Exactly solvable pieces for the spin-2 Heisenberg model on the Cairo pentagonal lattice, J = (1, 1)

Spins 2 sit on the infinite Cairo pentagonal lattice (the dual of the tiling 3².4.3.4). Its 2D cell has six sites (A1, A2, B1 to B4), and B2(0,−1) is B2 shifted by (0,−1) cells. Each cell's ten bonds form two symmetry classes:
class 1, J₁ = 1: A1–B1, A1–B2(0,−1), A1–B3, A1–B4, A2–B1(1,0), A2–B2, A2–B3, A2–B4(1,1) (making a connected net)
class 2, J₂ = 1: B1–B2, B3–B4(1,0) (making dimers)
H = Σ J Sᵢ·Sⱼ counts each bond once, with ħ = 1. Bound the ground-state energy per site, e.

Decimal bounds are rounded outwards (lower ones down, upper ones up). Gaps and percentages come from the printed numbers.

Let cₖ be the mean of ⟨S·S⟩ over class k. The classes have 4/3 and 1/3 bonds per site, so e = (4/3)c₁ + (1/3)c₂. An operator inequality on a small piece, averaged over its symmetry copies, constrains c₁ and c₂ in any state. Minimizing e under such constraints gives a lower bound. A piece's sites are numbered as listed, and a sum of spins shares its letter with its quantum number.

Single bonds allow −6 ≤ c₁, c₂ ≤ 4, so e ≥ −10, with the optimum c = (−6, −6).

Stars.
(a) On the three-arm star {B1, A1, B2, A2(−1,0)}, K = S₂+S₃+S₄ and T = S₁+K give S₁·K = (1/2)T(T+1) − (1/2)K(K+1) − 3, with minimum −14 at (K, T) = (6, 4) (next −12 at (5, 3), then −10 at (4, 2)). Its bonds 1–2, 1–4 (class 1) and 1–3 (class 2) give 2c₁ + c₂ ≥ −14, which the last optimum's −18 violates.
(b) On the four-arm star {A1, B1, B3, B4, B2(0,−1)}, K = S₂+S₃+S₄+S₅ and T = S₁+K give S₁·K = (1/2)T(T+1) − (1/2)K(K+1) − 3, with minimum −18 at (K, T) = (8, 6) (next −16 at (7, 5), then −14 at (6, 4)). Its four bonds of class 1 give 4c₁ ≥ −18, which the last optimum's −24 violates.
By (a) and (b), e = (1/3)(2c₁ + c₂) + (1/6)(4c₁) ≥ −14/3 − 3 = −23/3, now at c = (−9/2, −5).

Trial states give upper bounds.
Point the spins in a plane, with A1 at 0°, A2 at 90°, B1 at 135°, B2 at 315°, B3 at 225°, B4 at 225°, and turn them by 180° and 180° per cell along the two axes. Then c₁ = 4cos 135° and c₂ = 4cos 180°, so e ≤ −5.1045.
Put B1, B2, B3 and B4 down and A1 and A2 up in every cell. Then 8 of 8 and 0 of 2 bonds are antiparallel, so c = (−4, 4) and e ≤ −4.
On each antiparallel bond, with i up and j down, now apply exp(−2iθ SˣᵢSʸⱼ), and write s = sin θ, u = cos θ. These gates commute, and a partner of spin S shortens a site's mean spin by u^(2S). Summing 2S over a site's partners gives m = 16 (A1, A2) and 8 (B1, B2, B3, B4). With g = uᵐ⁻¹, a gated bond's ⟨S·S⟩ is multiplied by gᵢgⱼ + s(gᵢ + gⱼ), and any other's by u^(2S) for each partner that its ends don't share:
  c₁ = −4u²² − 4su⁷ − 4su¹⁵
  c₂ = 4u¹⁶
At s = 0.1, c ≈ (−4.3385, 3.6910) and e ≤ −4.5543.

Each row keeps the pieces above it, except in the last column. Gaps run from the exact fractions above to the −5.1045 of the coplanar state, relative to its magnitude.
pieces added | inequalities kept for these pieces (the strongest for each left side) | e ≥ | gap | e ≥ from these and single bonds
single bonds | 4 | −10.0000 | 96% | −10.0000
stars | 3 | −7.6667 | 50% | −7.6667
Of the inequalities kept in all rows together, one isn't printed above, as no bound in the table needs it.

So −7.6667 ≤ e ≤ −5.1045. The coplanar state, with c ≈ (−2.8284, −4), leaves slack 4.3432 in (a) and 6.6864 in (b). Multiplied by 1/3 and 1/6, that is 57% and 43% of the gap of 2.5622. With e ≤ −5.1045, the inequalities above force −4.500 ≤ c₁ ≤ −2.328; c₂ ≤ 2.687.